Smearing bounds for a quantum plasma of three species

Point charges Z fill space on a rigid background of charge density −3/(4πr_s³), with Coulomb forces, in Hartree units. We bound the ground-state energy per particle, ε, at r_s = 0.1, 0.4, 5 and 10.

Species | Fixed share | Z | Mass | Statistics
A | 0.2 | 1 | 1 | Bose
B | 0.7 | 2 | 2 | Fermi, one flavour
C | 0.1 | 3 | 4 | Fermi, two flavours

Bounds are rounded outwards (lower ones down, upper ones up) unless marked ≈, and each species' trial energy is rounded up. Gaps come from the printed numbers.

Following Lieb and Narnhofer, smear each charge over a radius R, with a share Q(y) of it within yR. By Newton's theorem that lowers the repulsion, and with the self-energies Z²α/R added the electrostatic energy is positive. Here α = (1 + ∫₀¹Q²/y² dy)/2. The background costs ZβR²/(2r_s³) more, with β = ∫₀¹y² dQ. The best R = r_s∛(Zα/β) bounds the potential energy by −cZ^(5/3)/r_s, where c = (3/2)∛(α²β).

(a) The density ∝ (1 + 3y)(1 − y⁴)/y has Q = (21/38)y² + (21/19)y³ − (7/38)y⁶ − (9/19)y⁷, so Q²/y² = (441/1444)y² + (441/361)y³ + (441/361)y⁴ − (147/722)y⁶ − (336/361)y⁷ − (378/361)y⁸ + (49/1444)y¹⁰ + (63/361)y¹¹ + (81/361)y¹². Then 2α = 1 + 147/1444 + 441/1444 + 441/1805 − 21/722 − 42/361 − 42/361 + 49/15884 + 21/1444 + 81/4693 = 735441/516230, and β = 21/76 + 63/95 − 21/152 − 7/19 = 329/760. So ∛(α/β) = 1.181 and c ≤ 0.9051.

(b) The density ∝ y(1 + 5y³)(1 − y⁴) has Q = (154/237)y⁴ + (440/237)y⁷ − (77/237)y⁸ − (280/237)y¹¹, so Q²/y² = (23716/56169)y⁶ + (135520/56169)y⁹ − (23716/56169)y¹⁰ + (193600/56169)y¹² − (154000/56169)y¹³ + (5929/56169)y¹⁴ − (246400/56169)y¹⁶ + (43120/56169)y¹⁷ + (78400/56169)y²⁰. Then 2α = 1 + 3388/56169 + 13552/56169 − 2156/56169 + 193600/730197 − 11000/56169 + 5929/842535 − 246400/954873 + 21560/505521 + 11200/168507 = 665075312/558600705, and β = 308/711 + 3080/2133 − 308/1185 − 3080/3081 = 85624/138645. So ∛(α/β) = 0.9878 and c ≤ 0.9040.

(c) The density ∝ (1 + y)(1 − y⁴)/y² has Q = (15/17)y + (15/34)y² − (3/17)y⁵ − (5/34)y⁶, so Q²/y² = 225/289 + (225/289)y + (225/1156)y² − (90/289)y⁴ − (120/289)y⁵ − (75/578)y⁶ + (9/289)y⁸ + (15/289)y⁹ + (25/1156)y¹⁰. Then 2α = 1 + 225/289 + 225/578 + 75/1156 − 18/289 − 20/289 − 75/4046 + 1/289 + 3/578 + 25/12716 = 46582/22253, and β = 5/17 + 15/68 − 15/119 − 15/136 = 265/952. So ∛(α/β) = 1.555 and c ≤ 1.0097.

The uniform ball has α = β = 3/5 and c = 9/10, the best of these. Here ⟨Z^(5/3)⟩ = 0.2 + 0.7 × 3.1748 + 0.1 × 6.2403 = 3.0464, which one radius for all would raise to ∛(⟨Z²⟩²⟨Z⟩) = ∛(3.9² × 1.9) = 3.0687. Ideal Fermi seas bound the kinetic energy by (0.7 × 0.45071 + 0.1 × 0.038795)/r_s² ≈ 0.31938/r_s². From above, fermions take the best of a Fermi sea, a polarized one and a polarized determinant of Gaussians on a bcc lattice while bosons take a Bogoliubov state or a bcc crystal of Gaussians. The species are either mixed but independent, or apart in neutral domains, and the table has each one's energy per particle.

r_s | 0.1 | 0.4 | 5 | 10
ε ≥, uniform balls of one radius | 4.31 | −4.909 | −0.5396 | −0.2730
ε ≥, (a) | 4.36 | −4.898 | −0.5387 | −0.2726
ε ≥, (b) | 4.39 | −4.889 | −0.5381 | −0.2723
ε ≥, (c) | 1.17 | −5.694 | −0.6025 | −0.3045
ε ≥, uniform balls with R ∝ ∛Z | 4.52 | −4.859 | −0.5356 | −0.2710
A mixed | −1.10 (Bogoliubov) | −0.339 (Bogoliubov) | −0.0414 (crystal) | −0.0269 (crystal)
B mixed | 28.52 (sea) | −1.321 (sea) | −0.3983 (crystal) | −0.2160 (crystal)
C mixed | −14.02 (crystal) | −5.511 (crystal) | −0.5581 (crystal) | −0.2858 (crystal)
ε ≤, mixed | 18.35 | −1.543 | −0.3429 | −0.1851
A apart | −2.03 (Bogoliubov) | −0.650 (Bogoliubov) | −0.0668 (Bogoliubov) | −0.0426 (crystal)
B apart | 36.93 (sea) | −1.128 (sea) | −0.4343 (crystal) | −0.2369 (crystal)
C apart | −15.31 (sea) | −8.855 (crystal) | −1.0019 (crystal) | −0.5180 (crystal)
ε ≤, apart | 23.92 | −1.805 | −0.4175 | −0.2261
best gap/(0.9⟨Z^(5/3)⟩/r_s) | 50% | 45% | 22% | 16%